62 electrons with spin and two valleys in a two-dimensional parabolic dot

N = 62 electrons with spin and two valleys have H = Σ½(pᵢ² + rᵢ²) + ΣV(rᵢⱼ) on ℝ², in oscillator units, with V = 10/r for each of 1891 pair distances r. E is the ground-state energy.

Bounds are rounded outwards (lower ones down, upper ones up). Gaps come from the printed numbers.

Filling shells gives 4 × 1 + 8 × 2 + 12 × 3 + 16 × 4 + 20 × 5 + 2 × 6 = 232 for V = 0, of which 231 is internal. Keeping fractions x of the internal kinetic energy and y of the trap leaves 231√(xy).

Tangent: convexity in r² gives 1/r ≥ 3/(2 × 8.55) − r²/(2 × 8.55³). Over 1891 pairs that uses 62 × 10/8.55³ = 0.99196 of the trap, so E ≥ 1 + 231√0.00804 + 28365/8.55, at least 3339.25.

Pairs: give them 0.8 of the kinetic energy and 0.99 of the trap, as 1.6p²/62 + 0.99r²/124 + 10/r each. Its levels are certified to be at least 1.7780 if even and 1.7784 if odd, and the Young diagram [4¹⁵,2] allows the most even pairs, (1891 − 359)/2 = 766. So E ≥ 1 + 231√(0.2 × 0.01) + 766 × 1.7780 + 1125 × 1.7784 ≥ 3373.97. Giving them everything, as Hall and Post do, yields 3380.66, which is better.

Onsager: centre a countercharge 62 on the centre of mass, ρ = 0, with surface density ∝ √(11.4² − ρ²). In the plane its potential is at least 46.5π(1 − ρ²/259.92)/11.4, and its self-energy is 1153.2π/11.4. Spreading each electron on a sphere of radius 11.4/√186 costs at most √186/11.4. As field energy is positive, ΣV + 0.986026 × ½Σρᵢ² ≥ 10 × (476.6953 − 74.1726) up to rounding, so E ≥ 1 + 231√0.013974 + 4025.2270, at least 4053.53.

From above, average the C(24, 2) determinants of least quanta at internal frequency Ω. By relative quanta q, with 1/r in units of √(πΩ/2):
q | pairs | ⟨1/r⟩ | product
0 | 204.2229 | 1 | 204.2229
1 | 430.4407 | 1/2 | 215.2204
2 | 265.5802 | 1/2 | 132.7901
3 | 387.7751 | 3/8 | 145.4157
4 | 188.2923 | 3/8 | 70.6096
5 | 225.3618 | 5/16 | 70.4256
6 | 88.0267 | 5/16 | 27.5083
7 | 77.7751 | 35/128 | 21.2666
8 | 19.2756 | 35/128 | 5.2707
9 | 4.1907 | 63/256 | 1.0313
10 | 0.0589 | 63/256 | 0.0145
The sum is 893.7757, so the energy is 1 + 115.5(Ω + 1/Ω) + 11201.8172√Ω, and Ω = 0.08 gives E ≤ 4622.35.

Relative to the shift 4622.35 − 232, the gaps are 29% for the tangent, 28% for pairs and 13% for Onsager, so 4053.53 ≤ E ≤ 4622.35.

For other N:
N | free | tangent point | tangent bound | radius | Onsager | Ω | upper
31 | 84 | 6.8 | 1036.58 | 9.05 | 1181.87 | 0.09 | 1430.38
61 | 226 | 8.5 | 3248.85 | 11.3 | 3940.03 | 0.08 | 4496.53
63 | 238 | 8.6 | 3430.52 | 11.45 | 4170.06 | 0.08 | 4749.51
124 | 656 | 10.8 | 10674.60 | 14.35 | 13551.85 | 0.07 | 14845.76